8 repelling beads joined by 11 springs

Classical beads a to h move in a plane. Each of the springs ab, ad, ag, ah, bc, cd, ce, cf, ef, fg, gh has the energy r²/2, and each of the 28 pairs of beads adds −ln r, r being their distance. Springs can cross. Enclose the lowest energy E₀.

Bounds are rounded outwards (lower ones down, upper ones up), the best c down, and energies in other dimensions up. Unless stated otherwise, gaps come from the printed bounds, and shares of the gap are rounded so that they add up.

For any w > 0, −ln r ≥ m(w) − wr²/2 with m = (1 + ln w)/2, and equality at w = 1/r². Giving each pair a weight w leaves Σ m(w) plus a quadratic form in the positions, with the matrix Ω = L − L(w), where L is the springs' graph Laplacian and L(w) that of the weights. So Ω ⪰ 0 proves E₀ ≥ Σ m(w).

Equal weights. The degrees are 4, 2, 4, 2, 2, 3, 3, 2, and det(λ − L) = λ(λ − 1)(λ − 2)(λ − 3)(λ − 4)(λ − 5)(λ² − 7λ + 8). Its lowest nonzero root, 1, must cover the eigenvalue 8w of L(w), so w = 0.125 and E₀ ≥ −15.12.

Paths. There are 11, 14, 3 pairs at graph distances D = 1, 2, 3. Try w = c/D². By Cauchy–Schwarz a pair's r² is at most D times the sum of r² along a shortest path, so it loads each spring there by c/D, shared equally among such paths. The loads, divided by c, are
fg: 1 + 4/2 + (5/3)/3 = 3.5556
ab ad bc cd: 1 + 3/2 + (2/3)/3 = 2.7222
ag cf: 1 + 3/2 + (1/3)/3 = 2.6111
ah ce: 1 + 2/2 + (2/3)/3 = 2.2222
ef gh: 1 + 1/2 + (4/3)/3 = 1.9444
Loads up to 1 keep Ω ⪰ 0, so c ≈ 0.281. The unrounded c gives m ≈ −0.1343, −0.8274, −1.2329 and E₀ ≥ −16.76. Testing Ω directly allows c = 0.4232, for −11.04.

Free weights. E is convex in the Gram matrix of the beads, so its minimum in 7 dimensions is easy to find, and its unrounded distances give the best w, here rounded down.
pairs | D | r | w | m | r in 2D
ab ad bc cd | 1 | 1.669 | 0.358 | −0.0136 | 1.32–1.88
ag cf | 1 | 1.429 | 0.489 | 0.1423 | 1.46
ah ce | 1 | 1.540 | 0.421 | 0.0674 | 1.53
ef gh | 1 | 1.358 | 0.542 | 0.1938 | 1.38
fg | 1 | 2.083 | 0.23 | −0.2348 | 2.16
ac | 2 | 2.426 | 0.169 | −0.3889 | 2.58
af cg | 2 | 2.664 | 0.14 | −0.4831 | 2.77
bd | 2 | 1.604 | 0.388 | 0.0266 | 1.07
be bh de dh | 2 | 3.101 | 0.103 | −0.6365 | 2.76–3.42
bf bg df dg | 2 | 2.596 | 0.148 | −0.4553 | 2.05–3.01
eg fh | 2 | 3.408 | 0.0861 | −0.7261 | 3.51
ae ch | 3 | 3.709 | 0.0727 | −0.8107 | 3.84
eh | 3 | 4.691 | 0.0454 | −1.0461 | 4.81
Ω has the diagonal 1.992, 0.394, 1.992, 0.394, 0.627, 1.217, 1.217, 0.627, and exact elimination finds only the positive pivots 1.99, 0.187, 0.133, 0.009, 0.217, 0.06, 0.02. So E₀ ≥ −9.30. Weights of 14 digits (<0.01 s) give −9.26, and with the best of 150 descents in 2D,
−9.26 ≤ E₀ ≤ −8.79.

Relative to the spring energy, which the virial theorem fixes at 14, the gap is 45% with equal weights, 57% with paths, 16% with the best c and 3.4% with free weights. The relaxed optimum spans 3 dimensions (numerically), with Σx² = 16.1, 6.20, 1.29 along its principal axes. The trial has Σx² = 17.2, 6.97. Of the gap, from unrounded values, 0.8% is the quadratic form Ω, and the tangents lose 99.2%, led by the rows of bf (31.8%), bd (27.2%) and ab (27.1%). The best energies found in 1D (−5.15) and in 3D (−9.25) obey the same bound.